Weighted cluster bounds for the t–Jz model on a chain with pentagons and four sites per cell at n = 1/4

Spin-½ electrons move on an infinite one-dimensional lattice with sites A, B, C and D in each cell, and the operators c are projected so that no site is doubly occupied. Each cell's bonds, with the far end's cell offset in brackets, are of five types:
  α: A–B
  β: B–C
  γ: B–D
  δ: C–B(1)
  ζ: D–C(1)
Coordination numbers are 1 for A, 4 for B, 3 for C, and 2 for D.

  H = Σ_bonds [−t T_ij + Jz(Sᶻ_i Sᶻ_j − (1/4) n_i n_j)],

with T_ij = Σ_σ (c†_iσ c_jσ + h.c.), n_i = n_i↑ + n_i↓ and S_i the spin at i. Here t = 1 and Jz = 1. There are n = 1/4 electrons per site, or 1 per cell, with any magnetization, and e is the ground-state energy per site. How well do clusters of 2 to 9 sites bound e from below?

Bounds are rounded outwards (lower ones down, upper ones up), and levels are rounded down unless marked “about”. Gaps come from the printed numbers.

Single bonds. Sharing each site's terms equally among its bonds writes H − μ Σ n_i, with μ = −2.5, as a sum of two-site operators h.
  α, 1 per cell (1 = A, 2 = B): h = −T_12 + Sᶻ_1 Sᶻ_2 − 0.25 n_1 n_2 + 2.5 n_1 + 0.625 n_2. With N = 0 to 2 electrons the lowest levels are 0, 1.5625 − 0.0625√481 ≥ 0.1917 and 2.625.
  β, 1 per cell (1 = B, 2 = C): h = −T_12 + Sᶻ_1 Sᶻ_2 − 0.25 n_1 n_2 + 0.625 n_1 + (5/6) n_2. The levels are 0, 35/48 − (1/48)√2329 ≥ −0.2763 and 23/24.
  γ, 1 per cell (1 = B, 2 = D): h = −T_12 + Sᶻ_1 Sᶻ_2 − 0.25 n_1 n_2 + 0.625 n_1 + 1.25 n_2. The levels are 0, 0.9375 − 0.0625√281 ≥ −0.1102 and 1.375.
  δ, 1 per cell (1 = C, 2 = B): h = −T_12 + Sᶻ_1 Sᶻ_2 − 0.25 n_1 n_2 + (5/6) n_1 + 0.625 n_2. The levels are 0, 35/48 − (1/48)√2329 ≥ −0.2763 and 23/24.
  ζ, 1 per cell (1 = D, 2 = C): h = −T_12 + Sᶻ_1 Sᶻ_2 − 0.25 n_1 n_2 + 1.25 n_1 + (5/6) n_2. The levels are 0, 25/24 − (1/24)√601 ≥ 0.0201 and 19/12.
A cell has ⟨Σ n_i⟩ = 1, so e ≥ [0 − 0.2763 − 0.1102 − 0.2763 + 0 − 2.5]/4 = −0.7907.

Upper bounds come from trial states. Uncorrelated sites, filled at random, have energy −5/256. A Fermi sea with one fixed spin direction on each site (a net spin of 0.12 per site) gives e ≤ −0.5264. Matrix-product states of bond dimension 16, 40 and 100 give e ≤ −0.5590, −0.5610 and −0.5615. A gap is the distance from a lower bound to −0.5615, relative to the energy −5/256 + 0.5615 ≈ 0.5420 gained over the uncorrelated sites.

Anderson's clusters. Averaging a ground state over the lattice's symmetries keeps its energy and gives equivalent terms equal means. So if a cluster operator h has the same total coefficient, for each type of term, as one cell of H − μ Σ n_i, then 4e − μ = ⟨h⟩, which is at least the lowest level λ of h over all sectors of particle number and Sᶻ. Each bound has its own best μ, and a cluster's means refer to a mixture of the lowest states of h with the right density. Several clusters (I, II, …) may share h, and then their λ add. In equal sharing, each of them counts once for every symmetric copy that it has per cell. The table gives the lower bound on e when each total is shared equally, and when the shares are optimized. Sites are named by position, so B1 is site B of cell 1.
row | sites | shape | bonds | largest sector | equal weights | optimized | gap | seconds
(a) | A0 B0 C0; B0 D0 C1; C0 A1 B1 | path; path; path | 1α 1β; 1γ 1ζ; 1α 1δ | 6 | −0.7477 | −0.7190 | 29% | 0.1
(b) | D0 A1 B1 C1; B0 C0 D0 B1 | path; path | 1α 1β 1ζ; 1β 1γ 1δ | 12 | −0.6873 | −0.6697 | 20% | 0.2
(c) | A0 B0 D0 C1; D0 B1 C1 B2 | path; star | 1α 1γ 1ζ; 1β 1δ 1ζ | 12 | −0.7596 | −0.6630 | 19% | 0.2
(d) | B0 C0 D0 B1 C1; D0 A1 B1 C1 D1 | 5-ring; tree | 2β 1γ 1δ 1ζ; 1α 1β 1γ 1ζ | 30 | −0.6964 | −0.6448 | 15% | 0.6
(e) | C0 A1 B1 C1 D1; B0 D0 B1 C1 B2 | star; tree | 1α 1β 1γ 1δ; 1β 1γ 1δ 1ζ | 30 | −0.7337 | −0.6370 | 14% | 0.4
(f) | B0 C0 D0 A1 B1 C1 | 5-ring, one dangling site | 1α 2β 1γ 1δ 1ζ | 90 | −0.6456 | −0.6401 | 15% | 0.2
(g) | C0 A1 B1 C1 D1 C2 | tree | 1α 1β 1γ 1δ 1ζ | 90 | −0.6345 | −0.6338 | 13% | 0.1
(h) | A0 B0 C0 D0 A1 B1 C1 | 5-ring, two dangling sites | 2α 2β 1γ 1δ 1ζ | 210 | −0.6393 | −0.6378 | 14% | 0.4
(i) | C0 D0 A1 B1 C1 D1 B2 | tree | 1α 1β 1γ 2δ 1ζ | 210 | −0.7169 | −0.6315 | 13% | 0.4
(j) | D0 A1 B1 C1 D1 A2 B2 C2 | 5-ring, three dangling sites | 2α 2β 1γ 1δ 2ζ | 560 | −0.6774 | −0.6325 | 13% | 1
(k) | D0 B1 C1 D1 A2 B2 C2 D2 | 5-ring, three dangling sites | 1α 2β 2γ 1δ 2ζ | 560 | −0.6516 | −0.6184 | 10% | 1
(l) | B0 C0 D0 A1 B1 C1 D1 B2 C2 | two 5-rings, one dangling site | 1α 3β 2γ 2δ 2ζ | 1680 | −0.6171 | −0.5942 | 6.0% | 4
(m) | D0 B1 C1 D1 A2 B2 C2 D2 B3 | 5-ring, four dangling sites | 1α 2β 2γ 2δ 2ζ | 1680 | −0.6321 | −0.5978 | 6.7% | 4
With equal weights (c), (d), (e), (h), (i), (j) and (k) each lose to some smaller cluster. At equal size, optimized (g) beats (f) and (i) beats (h) despite having fewer bonds.

Number the sites as listed, from 1. Row (b) has bonds α 23, β 34, ζ 14 in I and β 12, γ 13, δ 24 in II. Its optimized weights, at μ = −2.02, round to
  h on I = −T_23 − 0.08 T_34 − T_14 + Sᶻ_2 Sᶻ_3 + 0.49 Sᶻ_3 Sᶻ_4 + Sᶻ_1 Sᶻ_4 − 0.25 n_2 n_3 − 0.09 n_3 n_4 − 0.25 n_1 n_4 + 2.02 n_2 + 0.57 n_3 + 0.89 n_4 + 1.22 n_1.
  h on II = −0.92 T_12 − T_13 − T_24 + 0.51 Sᶻ_1 Sᶻ_2 + Sᶻ_1 Sᶻ_3 + Sᶻ_2 Sᶻ_4 − 0.16 n_1 n_2 − 0.25 n_1 n_3 − 0.25 n_2 n_4 + 0.98 n_1 + 0.47 n_4 + 1.13 n_2 + 0.8 n_3.
With 0, 1, 2, … electrons the lowest levels are about 0.000, −0.005, −0.003, 1.50, 3.49 on I; 0.00, −0.654, −0.654, 0.30, 2.09 on II. The proved minima give e ≥ [−0.0051 − 0.6541 − 2.02]/4 = −0.6698. A separate certificate, not shown, has less rounded coefficients, and its own minima over all particle numbers give −0.6697.

Row (c) has bonds α 12, γ 23, ζ 34 in I and β 23, δ 34, ζ 13 in II. Its optimized weights, at μ = −1.91, round to
  h on I = −T_12 − T_23 − 0.35 T_34 + Sᶻ_1 Sᶻ_2 + Sᶻ_2 Sᶻ_3 + 0.77 Sᶻ_3 Sᶻ_4 − 0.25 n_1 n_2 − 0.25 n_2 n_3 − 0.87 n_3 n_4 + 1.91 n_1 + 1.28 n_2 + 0.29 n_4 + 1.72 n_3.
  h on II = −T_23 − T_34 − 0.65 T_13 + Sᶻ_2 Sᶻ_3 + Sᶻ_3 Sᶻ_4 + 0.23 Sᶻ_1 Sᶻ_3 − 0.25 n_2 n_3 − 0.25 n_3 n_4 + 0.62 n_1 n_3 + 0.32 n_2 + 0.31 n_4 + 1.62 n_3 + 0.19 n_1.
The levels are about 0.000, −0.005, −0.009, 0.99, 3.14 on I; 0.00, −0.737, −0.736, −0.21, 2.00 on II. The proved minima give e ≥ [−0.0089 − 0.7370 − 1.91]/4 ≥ −0.6640. A separate certificate with less rounded coefficients gives −0.6630.

Row (f) has bonds α 45, β 12 56, γ 13, δ 25, ζ 36. Its optimized weights, at μ = −2.13, round to
  h = −T_45 − 0.58 T_12 − 0.42 T_56 − T_13 − T_25 − T_36 + Sᶻ_4 Sᶻ_5 + 0.54 Sᶻ_1 Sᶻ_2 + 0.46 Sᶻ_5 Sᶻ_6 + Sᶻ_1 Sᶻ_3 + Sᶻ_2 Sᶻ_5 + Sᶻ_3 Sᶻ_6 − 0.25 n_4 n_5 − 0.27 n_1 n_2 + 0.02 n_5 n_6 − 0.25 n_1 n_3 − 0.25 n_2 n_5 − 0.25 n_3 n_6 + 2.13 n_4 + 0.88 n_1 + 1.25 n_5 + 1.24 n_2 + 0.89 n_6 + 2.13 n_3.
The levels are about 0.00, −0.429, −0.431, 0.35, 1.54, 3.76, 6.25. The proved minimum gives e ≥ [−0.4311 − 2.13]/4 ≥ −0.6403. A separate certificate with less rounded coefficients gives −0.6401.

Row (g) has bonds α 23, β 34, γ 35, δ 13, ζ 56. In its certificate, at μ = −1.85, h is the sum over rows of the coefficient times the average of the operators.
operators | equal share | mean at equal shares (uncertified) | optimized coefficient, rounded
n_i on C, total 1.85:
  n_1 | 1/3 | 0.31 | 0.58
  n_4 | 1/3 | 0.31 | 0.58
  n_6 | 1/3 | 0.38 | 0.69
The terms that leave no choice add −T_23 − T_34 − T_35 − T_13 − T_56 + Sᶻ_2 Sᶻ_3 − 0.25 n_2 n_3 + Sᶻ_3 Sᶻ_4 − 0.25 n_3 n_4 + Sᶻ_3 Sᶻ_5 − 0.25 n_3 n_5 + Sᶻ_1 Sᶻ_3 − 0.25 n_1 n_3 + Sᶻ_5 Sᶻ_6 − 0.25 n_5 n_6 + 1.85 n_2 + 1.85 n_3 + 1.85 n_5.
The levels are about 0.00, −0.683, −0.687, −0.24, 0.86, 2.70, 4.90. The proved minimum gives e ≥ [−0.6866 − 1.85]/4 ≥ −0.6342. A separate certificate with less rounded coefficients gives −0.6338. Equal weights let ⟨n_6⟩ exceed ⟨n_4⟩ by 0.07, and the optimum brings both to about 0.32.

The gap 0.0723 of (g) splits among the terms of H by the difference of their uncertified means:
term | coefficient per site | mean in the bound | in the best trial state | part of the gap
T_ij on α bonds | −0.25 | 0.308 | 0.366 | −0.015
T_ij on β bonds | −0.25 | 0.605 | 0.514 | 0.023
T_ij on γ bonds | −0.25 | 0.431 | 0.452 | −0.005
T_ij on δ bonds | −0.25 | 0.605 | 0.450 | 0.039
T_ij on ζ bonds | −0.25 | 0.503 | 0.372 | 0.033
Sᶻ_i Sᶻ_j on β bonds | 0.25 | −0.012 | −0.016 | −0.001
n_i n_j on β bonds | −0.0625 | 0.046 | 0.072 | −0.002
Sᶻ_i Sᶻ_j on γ bonds | 0.25 | −0.013 | −0.004 | 0.002
n_i n_j on γ bonds | −0.0625 | 0.053 | 0.035 | 0.001
n_i n_j on δ bonds | −0.0625 | 0.046 | 0.082 | −0.002
n_i n_j on ζ bonds | −0.0625 | 0.014 | 0.033 | −0.001
Four smaller terms, not listed, make up 0.0004.

Result: −0.5942 ≤ e ≤ −0.5615, a gap of 6.0%. The lower bound comes from row (l), by a separate certificate that is not shown. The best mean-field energy found, −0.5264, is too high by 0.0351 to 0.0678.